The two lowest ¹S levels of Be²⁺, with the nucleus screened at κ = 0.4

Two electrons move in continuous space around a fixed nucleus of charge 4. In atomic units,
H = p₁²/2 + p₂²/2 − 4exp(−0.4r₁)/r₁ − 4exp(−0.4r₂)/r₂ + 1/r₁₂.
The ¹S sector has L = 0, even parity and symmetry in the positions of 1 and 2. Its continuum starts at E∞, the screened 1s energy of Be³⁺. Enclose its lowest levels E₁ ≤ E₂, relative to the binding energies Bₖ = E∞ − Eₖ, taking the bound on E₃ from a homotopy.

Bounds and the final ranges are rounded outwards (lower ends down, upper ends up), but Ritz values along the path to the nearest. Gaps, shortfalls and margins come from the printed numbers, unless stated otherwise.

The start. Dropping 1/r₁₂ leaves H(0), two electrons in −4exp(−0.4r)/r. Counting nodes in interval arithmetic gives −6.51292849 ≤ E∞ ≤ −6.51292848. Every other orbital lies above −0.80, and twice that exceeds E∞, so below E∞ one electron stays in 1s. Screening raises a level by between 0 and 1.6:
orbital | Coulomb | screened ≥ | Coulomb + 1.6
1s | −8.00000 | −6.51293 | −6.40000
2s | −2.00000 | −0.79886 | −0.40000
3s | −0.88889 | −0.05134 | 0.71111
There is no 4s level below −0.003.
Adding E∞, the lowest ¹S levels of H(0) are at least −13.02586 (1s²), −7.31179 (1s2s), −6.56427 (1s3s) and −6.51593 (all the rest).

The homotopy. H(t) = H(0) + t/r₁₂ increases with t, so a lower bound on a level holds for all later t. Each step picks a t at which level j is still under the known bound ρ on level j + 1, and bounds level j by Temple's inequality, Eⱼ ≥ ⟨H⟩ − σ²/(ρ − ⟨H⟩), for a function of 81 terms with variance σ². It starts from H(0)'s level 4, and rounds each bound down:
t | known | ⟨H(t)⟩ | σ² | new
0.185 | E₄ ≥ −6.51593 | −6.519037 | 9.84e-6 | E₃ ≥ −6.52221
So the index falls from 4 to 3.

The lowest Ritz values along the path, in the homotopy's space of 81 terms, with – for those above E∞:
t | E₁ | E₂ | E₃
0 | −13.02586 | −7.31178 | −6.56426
0.25 | −12.41579 | −7.10701 | –
0.5 | −11.82549 | −6.91881 | –
0.75 | −11.25481 | −6.74758 | –
1 | −10.70357 | −6.59409 | –

Temple and Lehmann. Take the bound on E₃ as ρ = −6.52221. No level lies between E₂ and ρ, so (H − E₂)(H + 6.52221) ≥ 0. Any ψ with ⟨H⟩ < −6.52221 and variance σ² then gives E₂ ≥ ⟨H⟩ − σ²/(−6.52221 − ⟨H⟩). Temple's bound uses the second Rayleigh–Ritz function, and Lehmann's the function that maximizes the right-hand side, among
ψ = P(Ω) exp(−4r₁ − 1.5r₂) + P(Ω − 2) exp(−6r₁ − 6r₂) + (1 ↔ 2),
where each P(n) is any polynomial of degree n in r₁, r₂, r₁₂ (absent for n < 0). The table gives the Ritz upper bound, that function's variance, the two lower bounds, and the gap from Lehmann to Ritz.
Ω | terms | Ritz | σ² | Temple | Lehmann | gap/B₂ | seconds
1 | 4 | −6.5688 | 0.447 | −16.2 | −10.8 | 52 | 0.02
2 | 11 | −6.5869 | 0.131 | −8.7 | −7.8 | 15 | 0.05
3 | 23 | −6.5932 | 0.0370 | −7.12 | −6.78 | 2.3 | 0.1
4 | 42 | −6.5939 | 0.00336 | −6.641 | −6.617 | 0.28 | 0.2
5 | 69 | −6.5940 | 8.65e-4 | −6.607 | −6.5971 | 0.038 | 0.8
6 | 106 | −6.59409 | 9.52e-5 | −6.5955 | −6.59454 | 0.0055 | 2
7 | 154 | −6.594095 | 2.77e-5 | −6.59449 | −6.59422 | 0.0015 | 3
Interval arithmetic certifies −6.59422 ≤ E₂ ≤ −6.594095, and the upper bound gives the scale B₂ ≈ 0.08117.

What mattered for E₂. With the space at Ω = 6 restricted in one way at a time, the unrounded bounds lie this far from the unrounded Ritz value at Ω = 7, in units of B₂:
restriction | terms | Ritz above | Lehmann below
full space | 106 | 2.2e-5 | 0.0055
without exp(−6r₁ − 6r₂) | 84 | 2.9e-4 | 0.38
no r₁₂ in P | 37 | 0.034 | 21
even powers of r₁₂ in P | 64 | 0.0033 | 12
P linear in r₁₂ | 64 | 7.3e-4 | 1.1
P quadratic in r₁₂ | 83 | 4.6e-5 | 0.064

Level 1. The lower bound on E₂, rounded down, now serves as ρ = −6.6, with
ψ = P(Ω) exp(−4r₁ − 4r₂) + P(Ω − 2) exp(−8.8r₁ − 8.8r₂) + (1 ↔ 2).
Ω | terms | Ritz | σ² | Temple | Lehmann | gap/B₁ | seconds
0 | 1 | −10.5 | 4.60 | −11.7 | −11.7 | 0.29 | 0.02
1 | 3 | −10.687 | 0.850 | −10.90 | −10.778 | 0.022 | 0.03
2 | 8 | −10.70313 | 0.0816 | −10.724 | −10.7131 | 0.0024 | 0.09
3 | 16 | −10.70348 | 0.0169 | −10.7076 | −10.7060 | 6.0e-4 | 0.2
5 | 47 | −10.703585 | 5.33e-4 | −10.70372 | −10.703664 | 1.9e-5 | 0.6
7 | 104 | −10.7035867 | 1.89e-5 | −10.7035914 | −10.7035893 | 6.2e-7 | 2
So −10.7035893 ≤ E₁ ≤ −10.7035867, and the upper bound gives the scale B₁ ≈ 4.191.

A certificate of 8 terms:
ψ = (1 + 0.4r₁₂ + 0.92r₂² − 0.37r₁r₂ + 0.67r₂r₁₂ − 0.4r₁₂² − 0.52r₂²r₁₂ + 0.15r₁₂³) exp(−4r₁ − 4r₂) + (1 ↔ 2)
has ⟨H⟩ ≈ −10.70154 and σ² ≈ 0.0295. Subtracting 0.0295/4.10154 gives E₁ ≥ −10.7088, which is 0.0012 B₁ short of the upper bound. Refitting without each term in turn, with unrounded coefficients, multiplies the shortfall by 550, 23, 9.9, 3.8, 3.2, 5.9, 1.7, 2.0.

Uncertified moments of three trial functions for E₁, where a cusp is the mean logarithmic slope of ψ at contact:
function | Ritz, Ω = 2 | Lehmann, Ω = 2 | Ritz, Ω = 7
⟨r₁⟩ = ⟨r₂⟩ | 0.4193 | 0.4188 | 0.4194
⟨r₁₂⟩ | 0.6266 | 0.6243 | 0.6269
⟨1/r₁₂⟩ | 2.167 | 2.170 | 2.166
cusp in r₁ (Kato's value: −4) | −3.999 | −4.006 | −4.000
cusp in r₁₂ (Kato's value: 0.5) | 0.394 | 0.454 | 0.498

What the starting level buys:
start at t = 0 | steps in t | E₃ ≥ | margin over E₂'s upper bound, in B₂
E₃ ≥ −6.56427 | none | −6.56427 | 0.37
E₄ ≥ −6.51593 | 0.185 | −6.52221 | 0.89

What follows. One unit of energy is about 27.211 eV, and the approximate values come from the lower ends. The last 2 columns show how far each lower bound falls short of the best upper one, divided by that level's scale.
k | Bₖ | ≈ Bₖ in eV | H(0) | Lehmann
1 | 4.1906582 to 4.1906609 | 114 | 0.55 | 6.2e-7
2 | 0.081166 to 0.081292 | 2.21 | 8.8 | 0.0015
Any third ¹S level is bound by at most 0.0093.